A strict-correlation bound on the ground state of five electrons hopping on 7 sites of a triangular lattice

A finite lattice model has five spin-½ electrons, at most two per site. Along two unit vectors at 60°, the sites are A (2,0), B (0,1), C (1,1), D (2,1), E (0,2), F (1,2), G (2,2):

     A
  B C D
   E F G

The softened Coulomb pair energy 240/(r + 1) is rounded to w = 120, 88, 80, 66 at squared distances r² = 1, 3, 4, 7. A pair on one site has w = 240. With n_i counting the particles on site i, the Hamiltonian is Ĥ = T + W, where W is the total repulsion and T hops with amplitude −t = −30 along the bonds AC, AD, BC, BE, CD, CE, CF, DF, DG, EF, FG. E₀ is its lowest eigenvalue.

Bounds are rounded outwards (lower ones down, upper ones up). Gaps come from the printed numbers.

The pair energies are
    A   B   C   D   E   F   G
A 240  88 120 120  80  88  80
B     240 120  80 120  88  66
C         240 120 120 120  88
D             240  88 120 120
E                 240 120  80
F                     240 120
G                         240

Upper bounds. Without hopping, the best configuration (list of occupied sites) is ABDEG, with repulsion 88 + 120 + 80 + 80 + 80 + 120 + 66 + 88 + 120 + 80 = 922, so E₀ ≤ 922. A trial vector from diagonalizing 735 states of least |S_z| gives E₀ ≤ 744.93, with ⟨n⟩ = A 0.92, B 0.94, C 0.36, D 0.55, E 0.77, F 0.47, G 0.98 (rounding makes them total 4.99). Gaps are relative to the 177.07 that hopping gains.

Lower bounds. For any potential u, Ĥ = (T + Σ u_i n_i) + (W − Σ u_i n_i). The first part describes free fermions, and is at least the sum of its lowest filled levels, which are rounded down here. The second is classical, and is at least its minimum over the 266 configurations.
1. Take u = 0. The filled levels sum to −2·103.35 − 2·38.37 − 18.55 = −301.99. The classical minimum is 922, at ABDEG. So E₀ ≥ 620.01 (gap 71%).
2. Take the mean field of the trial occupations, Σ_{j≠i} w_ij ⟨n_j⟩ + 120⟨n_i⟩, rounded and shifted: u = (15, 10, 98, 68, 36, 70, 0). The filled levels sum to −2·52.18 − 2·16.22 + 3.12 = −133.68. The classical minimum is 978 − 193 = 785, at ABCFG. So E₀ ≥ 651.32 (gap 53%).
3. Maximize over u, which is Kohn–Sham theory with the strictly correlated functional, and round: u = (0, 11, 80, 40, 32, 48, 4). The filled levels sum to −2·64.73 − 2·18.04 − 7.36 = −172.90. The classical minimum is 962 − 127 = 835, at ABCEG (tied with ABCFG, ABDEG, ABEFG and BCDEG). So E₀ ≥ 662.10 (gap 47%).

Before u is rounded, mixtures of the free ground states and of the classical minima share one density, A 0.98, B 1.00, C 0.37, D 0.57, E 0.67, F 0.42, G 1.00 (uncertified; rounding makes them total 5.01). The determinant of the filled levels is itself a trial state, with energy at most 785.5. The gap of 82.83 has two sources: the trial vector lies 29.61 above step 3's sum of levels and 53.22 above its classical minimum. Eight of the vector's likeliest configurations are
configuration | repulsion W | Σu | W − Σu above its minimum | probability
ABDEG | 922 | 87 | 0 | 0.177
ABEFG | 930 | 95 | 0 | 0.136
ABCEG | 962 | 127 | 0 | 0.048
ABEGG | 980 | 51 | 94 | 0.048
ABCFG | 978 | 143 | 0 | 0.046
ABDEF | 992 | 131 | 26 | 0.042
ABCDG | 1002 | 135 | 32 | 0.041
ACDEG | 1016 | 156 | 25 | 0.029

Changing the hopping, with u optimized anew and each gap relative to that hopping's gain:
t | E₀ ≥, with u = 0 | E₀ ≥, best u | E₀ ≤ | gap
2 | 901.8 | 909.94 | 920.63 | 780%
8 | 841.4 | 862.67 | 901.59 | 191%
20 | 720.6 | 755.11 | 825.86 | 74%
30 | 620.0 | 662.10 | 744.93 | 47%
80 | 116.7 | 179.61 | 278.23 | 15%
200 | −1091.1 | −1016.76 | −911.21 | 5.8%